A Peierls distortion of the Hubbard model on the sawtooth chain at n = 1

Spin-½ electrons move on an infinite one-dimensional lattice with sites A and B in each cell. Each cell's bonds, with the far end's cell offset in brackets, are of two types:
  α (base): A–A(1), with t = 1
  β (teeth): A–B, B–A(1), with t = 1.5
Coordination numbers are 4 for A, and 2 for B.

  H = −Σ_bonds t T_ij + Σ_sites U d_i,

with T_ij = Σ_σ (c†_iσ c_jσ + h.c.), n_i = n_i↑ + n_i↓ and d_i = n_i↑ n_i↓. Here U = 5. There is n = 1 electron per site, and e is the ground-state energy per site. A static distortion multiplies t by 1 + u on A–B, and by 1 − u on B–A(1), at an elastic cost Ku² per site, with |u| ≤ 1. For which K does the minimum of Φ = e(u) + Ku² provably lie at u ≠ 0, and where?

Bounds on e, Φ and |u| are rounded outwards (lower ones down, upper ones up), and the limits on K down; a tiny safety margin can shift even round values. Gaps come from the printed numbers.

Lower bounds come from Anderson's argument. In a symmetry-averaged state equivalent terms have equal means, so one cell of H − μ Σ n_i has the same mean as any cluster operator h with the same total coefficient for each type of term. That mean is at least the lowest level of h over all particle numbers. At u ≠ 0 only the symmetries that keep the distortion count, so some types split. The coefficients are optimized on the sites A0 B0 A1 B1, and then on A0 B0 A1 B1 A2 B2 A3, there with T_ij and S_i·S_j allowed on further pairs (S_i the spin at i), in 3 s a point. Sites are named by position, so B1 is site B of cell 1. Upper bounds are from matrix-product states of bond dimension up to 56. The gap between the two is given relative to the energy 1.0753 that the undistorted trial state gains over uncorrelated sites, filled at random so as to minimize just the on-site terms. These have energy 0.

At u = 0, with sites numbered from 1 as listed, the coefficients on four sites, at μ = 3.88, round to
  h = −T_13 − 1.15 T_12 − 1.49 T_23 − 0.36 T_34 + 1.2 d_1 + 3.8 d_3 + 5.09 d_2 − 0.09 d_4 − 1.35 n_1 − 2.53 n_3 − 4.03 n_2 + 0.15 n_4.
With 0, 1, 2, … electrons the lowest levels are about 0.00, −5.50, −9.63, −10.088, −10.087, −10.088, −9.61, −8.21, −5.52. The proved minimum gives e ≥ [−10.0881 + 3.88 × 2]/2 ≥ −1.1641. A separate certificate, not shown, has less rounded coefficients, and its own minimum over all particle numbers gives −1.1635.

At u = 0.5, the coefficients on four sites, at μ = 4.51, round to
  h = −T_13 − 2.1 T_12 − 0.15 T_34 − 0.75 T_23 + 4.01 d_1 + 0.99 d_3 + 5.25 d_2 − 0.25 d_4 − 3.8 n_1 − 0.71 n_3 − 4.64 n_2 + 0.13 n_4.
The levels are about 0.00, −6.61, −11.60, −12.030, −12.030, −12.022, −11.54, −10.57, −8.04. The proved minimum gives e ≥ [−12.0303 + 4.51 × 2]/2 ≥ −1.5052.

The table's other lower bounds, including all those on 7 sites, come from separate certificates that are not shown. Unless stated otherwise, what follows uses the better lower bound in each row.
u | lower bound, 4 sites | lower bound, 7 sites | upper bound | gap
0 | −1.1635 | −1.0980 | −1.0753 | 2.1%
0.1 | −1.1760 | −1.1214 | – | –
0.2 | −1.2171 | −1.1801 | −1.1755 | 0.43%
0.3 | −1.2850 | −1.2595 | −1.2575 | 0.19%
0.4 | −1.3899 | −1.3527 | −1.3511 | 0.15%
0.5 | −1.5052 | −1.4552 | −1.4539 | 0.12%
0.6 | −1.6255 | −1.5656 | −1.5646 | 0.093%
0.8 | −1.8773 | −1.8066 | −1.8058 | 0.074%
1 | −2.1396 | −2.0694 | – | –

The lattice distorts if some trial state has Φ below the lower bound at u = 0:
  u = 0.2: (−1.0980 + 1.1755)/0.2² proves it for K < 1.937
  u = 0.3: (−1.0980 + 1.2575)/0.3² proves it for K < 1.772
  u = 0.4: (−1.0980 + 1.3511)/0.4² proves it for K < 1.581
  u = 0.5: (−1.0980 + 1.4539)/0.5² proves it for K < 1.423
  u = 0.6: (−1.0980 + 1.5646)/0.6² proves it for K < 1.296
  u = 0.8: (−1.0980 + 1.8058)/0.8² proves it for K < 1.105
So u ≠ 0 for every K < 1.937. The bound from four sites would reach K < 1.172. If the trial energy at u = 0 were exact, the limit would be 2.505.

A symmetry reverses u, and e is concave in u since H is linear in it. So between grid points e lies above the chords of the lower bounds. At K = 1.6 the best trial state has Φ ≤ −1.2575 + 1.6 × 0.3² ≤ −1.1135.
range of u | slope of the chord | Φ is at least | verdict
0 to 0.1 | −0.234 | −1.1066 | excluded
0.1 to 0.2 | −0.587 | −1.1166 | possible
0.2 to 0.3 | −0.794 | −1.1199 | possible
0.3 to 0.4 | −0.932 | −1.1155 | possible
0.4 to 0.5 | −1.025 | −1.0967 | excluded
0.5 to 0.6 | −1.104 | −1.0552 | excluded
0.6 to 0.8 | −1.205 | −0.9896 | excluded
0.8 to 1 | −1.314 | −0.7826 | excluded
Solving for the crossings, and rounding outwards, leaves 0.13 ≤ |u| ≤ 0.33.

At K = 1.1, u = 0.5 gives Φ ≤ −1.1789, which leaves 0.41 ≤ |u| ≤ 0.54. At K = 3, u = 0 gives Φ ≤ −1.0753, which leaves |u| ≤ 0.18. At K = 10, u = 0 gives Φ ≤ −1.0753, which leaves |u| ≤ 0.07.